A screened interlayer exciton

For layers 1 apart with screening length r₀ = 1, the attraction is modelled as v = ∫₀^∞ e^(−t) dt/√(r² + 1 + t²). In excitonic units the relative motion in the continuum plane has H = −½∇² + V, with V = −v. Enclose E, the lowest level with angular momentum m = 2.

Bounds are rounded outwards (lower ones down, upper ones up), and coefficients so as to lower each tangent and raise the parabola. Gaps and percentages come from the printed numbers.

On radial functions, with measure r dr, H = −½(d²/dr² + (1/r)d/dr) + 2/r² + V. Near 0, v ≈ 0.7546, and far out v ≈ 1/r − 1.5/r³. Since V ≥ −1/r, the Coulomb level with no nodes, n = 5/2, gives E ≥ −1²/(2·2.5²) = −2/25. V is convex in 1/r, so it lies above its tangent at r = 6.7, −0.008 − 0.9173/r. Hence E ≥ −0.008 − 0.9173²/(2·2.5²) ≥ −0.0754. V is concave in r², so it lies below the parabola −0.1539 + 0.0005572r² that touches at r = 9.5. Its frequency is ω = √0.0011144, so E ≤ −0.1539 + 3ω ≤ −0.0537.

The positive function ψ = r² (r + 0.53)^(0.1802) exp(−0.382r) has
  Hψ/ψ = V − 0.072962 + 0.105/r + 0.9188364/(r + 0.53) + 0.07386398/(r + 0.53)².
Interval arithmetic shows that this exceeds −0.074 everywhere, so by Barta's theorem E does too.
Some values, each from the unrounded v:
r | r·v | V | tangent | parabola | Hψ/ψ
0.3 | 0.219 | −0.732 | −3.07 | −0.154 | 0.760
0.8 | 0.503 | −0.629 | −1.15 | −0.154 | 0.162
2 | 0.802 | −0.401 | −0.467 | −0.152 | −0.0467
4 | 0.928 | −0.232 | −0.237 | −0.145 | −0.0724
6 | 0.964 | −0.161 | −0.161 | −0.134 | −0.0737
8 | 0.979 | −0.122 | −0.123 | −0.118 | −0.0734
10 | 0.986 | −0.0986 | −0.0997 | −0.0982 | −0.0731
20 | 0.996 | −0.0498 | −0.0539 | 0.0690 | −0.0726
40 | 0.999 | −0.0250 | −0.0309 | 0.738 | −0.0726

Temple's E ≥ ⟨H⟩ − variance/(ρ − ⟨H⟩) needs a floor ρ under all but one level of m = 2. The tangent at r = 13, with n = 7/2, gives −0.00127 − 0.9751²/(2·3.5²) ≥ −0.04008. That is used as ρ. The trial φ = r² (1 + 0.48r)exp(−0.48r) has Hφ = r² (0.6912 − 0.055296r)exp(−0.48r) + Vφ, so ⟨H⟩ ≈ 0.06912 − 0.14163 = −0.07251, the first term being kinetic, with variance 2.77e-5. Subtracting 2.77e-5/0.0324 gives E ≥ −0.07337.

Lehmann's and Ritz's bounds from r² (1 + αr)exp(−αr), with a geometric sequence of α chosen afresh in each row. The moments (uncertified) are Ritz's, and the variance is that of the mixture with the highest Temple bound. Gaps are relative to the binding at the best upper bound.
functions | first α | ratio | ⟨r⟩ | ⟨v⟩ | variance | lower | upper | gap/binding | seconds, given the α
1 | 0.48 | – | 7.86 | 0.142 | 2.8e-5 | −0.07337 | −0.07251 | 0.012 | 0.004
2 | 0.39 | 1.5 | 8.40 | 0.136 | 2.3e-6 | −0.072883 | −0.072815 | 9.3e-4 | 0.005
3 | 0.46 | 1.2 | 8.30 | 0.136 | 8.7e-7 | −0.072836 | −0.072821 | 2.1e-4 | 0.006
5 | 0.4 | 1.3 | 8.34 | 0.136 | 2.7e-8 | −0.07283261 | −0.07283178 | 1.1e-5 | 0.008
8 | 0.3 | 1.3 | 8.34 | 0.136 | 5.0e-10 | −0.072831816 | −0.072831803 | 1.8e-7 | 0.01

So −0.072831816 ≤ E ≤ −0.072831803. Half of the variance comes from r < 5.8 with one function, and from r < 25 with 8. Relative to the binding energy, the earlier lower bounds fall short of the best upper one by 9.8% (Coulomb), 3.5% (tangent) and 1.6% (Barta).

Some low levels:
m, level | tangent | parabola | lower | upper
0, 1 | −0.4601 | −0.2764 | −0.345947 | −0.345946
1, 1 | −0.1712 | −0.1104 | −0.152930 | −0.152929
0, 2 | −0.1712 | −0.0537 | −0.107747 | −0.107744
2, 1 | −0.0754 | −0.0537 | −0.072832 | −0.072831
1, 2 | −0.0754 | −0.0308 | −0.064418 | −0.064416
0, 3 | −0.0754 | −0.01988 | −0.050792 | −0.050788
So 2p lies at least 0.0451 below 2s, with which 1/r makes it degenerate. The first two s levels' upper bounds give binding energies in the ratio 3.2, against 9 for 1/r.